Barta bounds for the even (0,1) level of charges 3 and −1 in a plane at R = 4

An electron in ℝ² has H = −½Δ − 3/r_A + 1/r_B in atomic units, with A and B fixed 4 apart. With ξ = (r_A+r_B)/4 and η = (r_B−r_A)/4, the even (0,1) state is f(ξ)g(η), where f has no node and g has one node. We enclose its energy E without any integral.

Bounds are rounded outwards (lower ones down, upper ones up). Gaps come from the printed bounds.

For E = −(1/8)p², 2r_Ar_B(H−E) acts on fg as the sum of
X = −(ξ²−1)∂² − ξ∂ + p²(ξ²−1) − 8ξ and Y = −(1−η²)∂² + η∂ + p²(1−η²) − 16η.
X's lowest eigenvalue α and Y's second β grow with p and cancel at this level, so α + β ≥ 0 at some p proves E ≥ −(1/8)p². Barta's inequality, applied between the nodes, keeps them within the ranges of Xf/f and Yg/g for trial functions with the right numbers of nodes. These ratios have poles unless Xf and Yg vanish at the nodes.

From below, take p = 3.685, t = (ξ−1)/(ξ+1) in [0,1), and f = (ξ+1)^(0.5855) e^(−3.685ξ)h(t). Then Xf/f has the term (7.37×1.0855 − 8)ξ ≥ 0.000135, and the rest is −4.6079 − 0.0501t − [t(1−t)²h″ + (0.5 − 15.569t + 0.329t²)h′]/h. Put h = exp(∫v dt) with v = 0.0033. That makes the rest
−4.6095 + 0.0013t − 0.0011t² − (1×10⁻⁵)t³,
whose turning and end values are −4.6095 at t = 0, −4.6091 at 0.61 and −4.6093 at 1. Adding the ξ term's 0.000135, α ≥ −4.610.
Put g = (η−0.9398)exp(∫v dη) with v = ℓ + (η−0.9398)(−0.3109 + 0.2232η − 0.0843η²), where ℓ ≈ 4.0239 has the least degree that makes Yg vanish at 0.9398. Then Yg/g = 13.5792 − 16η − 13.5792η² − (1−η²)(18.1083 − 3.8896η + 2.6288η² − 1.0426η³ + 0.1792η⁴ − 0.0510η⁵ + 0.0071η⁶) + η(4.3161 − 0.5207η + 0.3024η² − 0.0843η³) − (−9.1852 − 7.6015η + 0.4532η² − 0.4464η³ + 0.1686η⁴), the last bracket coming from differentiating the factor (η−0.9398). That is
4.6561 − 0.1927η + 0.9264η² − 2.0982η³ + 2.1967η⁴ − 0.9916η⁵ + 0.1721η⁶ − 0.0510η⁷ + 0.0071η⁸,
which runs from 11.2920 at η = −1 to 4.6249 at 1. So β ≥ 4.624, α + β ≥ 0.014, and E ≥ −(1/8)(3.685)² ≥ −1.6975. Here and below, coefficients are shown rounded, but each step and value uses the exact ones.

From above, take p = 3.658, and f = (ξ+1)^(0.5934) e^(−3.658ξ)h(t). Then Xf/f has the term (7.316×1.0934 − 8)ξ ≤ −0.0006856, and the rest is −4.6380 − 0.0554t − [t(1−t)²h″ + (0.5 − 15.4452t + 0.3132t²)h′]/h. Put h = exp(∫v dt) with v = 0.0036. That makes the rest
−4.6398 + 0.0002t − 0.0011t² − (1×10⁻⁵)t³,
whose turning and end values are −4.6398 at t = 0, −4.6398 at 0.08 and −4.6408 at 1. Adding the ξ term's −0.0006856, α ≤ −4.640.
Put g = (η−0.9396)exp(∫v dη) with v = ℓ + (η−0.9396)(−0.954 + 1.8331η − 1.2713η²), where ℓ ≈ 4.0102 has the least degree that makes Yg vanish at 0.9396. Then Yg/g = 13.3810 − 16η − 13.3810η² − (1−η²)(21.3979 − 20.2084η + 33.0594η² − 28.6815η³ + 15.9714η⁴ − 7.6980η⁵ + 1.6162η⁶) + η(4.9066 − 2.6764η + 3.0276η² − 1.2713η³) − (−10.4439 − 4.3542η − 0.6346η² − 3.6662η³ + 2.5426η⁴)
= 2.4270 + 13.4691η − 27.0842η² + 15.1669η³ + 13.2741η⁴ − 20.9835η⁵ + 14.3552η⁶ − 7.6980η⁷ + 1.6162η⁸,
whose turning and end values are 4.6337 at η = −1, −16.4666 at −0.73, 4.6359 at 0.46, 4.5941 at 0.68, 4.6302 at 0.88 and 4.5428 at 1. So β ≤ 4.636, α + β ≤ −0.004, and E ≤ −(1/8)(3.658)² ≤ −1.672.

At p = 3.685, α's floor −4.610 becomes −4.658 without the coefficient 0.0033. At p = 3.685, β's floor 4.624 becomes −4.81 with the node 0.9398 at 0.8898, −548.63 with the node 0.9398 at 0.9898, 4.38 without the coefficient −0.3109, 4.34 without the coefficient 0.2232 and 4.590 without the coefficient −0.0843. Without (ξ+1)^(0.5855), Xf/f would fall like −4.315ξ and give no bound.

Tuning p, the nodes and the polynomials in the two exponents, of the listed degrees in t and η, gives these bounds on E. It starts from a fit to the finite-difference results below. The slack is how far the floors lie under α and β at the true p.
degrees | lower | upper | gap/(−E) | slack under α, β | time
0, 1 | −1.73 | none | – | 0.05, 0.2 | 80 ms
0, 2 | −1.71 | −1.14 | 34% | 0.05, 0.03 | 80 ms
1, 3 | −1.694 | −1.611 | 4.9% | 3×10⁻⁵, 0.007 | 0.1 s
1, 4 | −1.693 | −1.673 | 1.2% | 3×10⁻⁵, 0.002 | 0.2 s
2, 5 | −1.6928 | −1.6887 | 0.24% | <10⁻⁶, 0.0007 | 0.2 s
3, 7 | −1.69265 | −1.69217 | 0.028% | <10⁻⁶, 0.0001 | 0.3 s
4, 9 | −1.69260 | −1.69248 | 0.0071% | <10⁻⁶, 7×10⁻⁵ | 0.4 s

Finite differences, uncertified, give E ≈ −1.69257 and α = −β ≈ −4.615, with g vanishing at η ≈ 0.940.